A separable force with a repulsive part

(a) An s wave u(r), with u(0) = 0, has the energy ∫u′² − g(∫Au)² + h(∫Bu)², where A = e^(−r), B = e^(−4r), g = 4 and h = 6. Enclose its lowest energy E₀.
(b) As in (a), with g = 36.
(c) As in (a), with g = 60.

Bounds are rounded outwards (lower ones down, upper ones up), and the test's values are rounded towards 1. Gaps and percentages come from the rounded numbers as printed.

(a) Dropping both positive terms, E₀ ≥ −g∫A² = −4(1/2) = −2. To keep the kinetic energy, let [·, ·] be the form of the inverse of κ² − d²/dr², so that [e^(−ar), e^(−br)] = 1/((a + b)(a + κ)(b + κ)). By Cauchy–Schwarz, E₀ ≥ −κ² exactly when g([A, A] − [A, B]²/(1/h + [B, B])) ≤ 1.

Without the repulsion, κ = 5/12 passes, as g[A, A] = 4(72/289) = 288/289 ≤ 1. So E₀ ≥ −25/144.

At κ = 2/5, [A, A] = 25/98, [A, B] = 5/154 and [B, B] = 25/3872. The test gives 4(25/98 − (5/154)²/(2011/11616)) ≤ 0.9961, so E₀ ≥ −4/25.

At κ = 3/8, [A, A] = 32/121, [A, B] = 64/1925 and [B, B] = 8/1225. The test gives 4(32/121 − (64/1925)²/(1273/7350)) ≥ 1.032, so E₀ < −9/64.

So −0.1600 ≤ E₀ ≤ −0.1406, a gap of 12% of the binding energy. Numerically (uncertified) E₀ ≈ −0.15778. On the same scale the lower bounds −2.0000, −0.1737 and −0.1600 miss it by 1168%, 10% and 1.4%, and the upper by 11%.

(b) Dropping both positive terms, E₀ ≥ −g∫A² = −36(1/2) = −18.

Without the repulsion, κ = 7/2 passes, as g[A, A] = 36(2/81) = 8/9 ≤ 1. So E₀ ≥ −49/4.

At κ = 10/3, [A, A] = 9/338, [A, B] = 9/1430 and [B, B] = 9/3872. The test gives 36(9/338 − (9/1430)²/(1963/11616)) ≤ 0.951, so E₀ ≥ −100/9.

At κ = 3, [A, A] = 1/32, [A, B] = 1/140 and [B, B] = 1/392. The test gives 36(1/32 − (1/140)²/(199/1176)) ≥ 1.11, so E₀ < −9.

So −11.12 ≤ E₀ ≤ −9.00, a gap of 20% of the binding energy. Numerically (uncertified) E₀ ≈ −10.390. On the same scale the lower bounds −18.00, −12.25 and −11.12 miss it by 73%, 18% and 7.0%, and the upper by 13%.

(c) Dropping both positive terms, E₀ ≥ −g∫A² = −60(1/2) = −30.

Without the repulsion, κ = 5 passes, as g[A, A] = 60(1/72) = 5/6 ≤ 1. So E₀ ≥ −25.

At κ = 9/2, [A, A] = 2/121, [A, B] = 4/935 and [B, B] = 1/578. The test gives 60(2/121 − (4/935)²/(146/867)) ≤ 0.986, so E₀ ≥ −81/4.

At κ = 13/3, [A, A] = 9/512, [A, B] = 9/2000 and [B, B] = 9/5000. The test gives 60(9/512 − (9/2000)²/(2527/15000)) ≥ 1.047, so E₀ < −169/9.

So −20.25 ≤ E₀ ≤ −18.77, a gap of 7.4% of the binding energy. Numerically (uncertified) E₀ ≈ −19.883. On the same scale the lower bounds −30.00, −25.00 and −20.25 miss it by 51%, 26% and 1.8%, and the upper by 5.6%.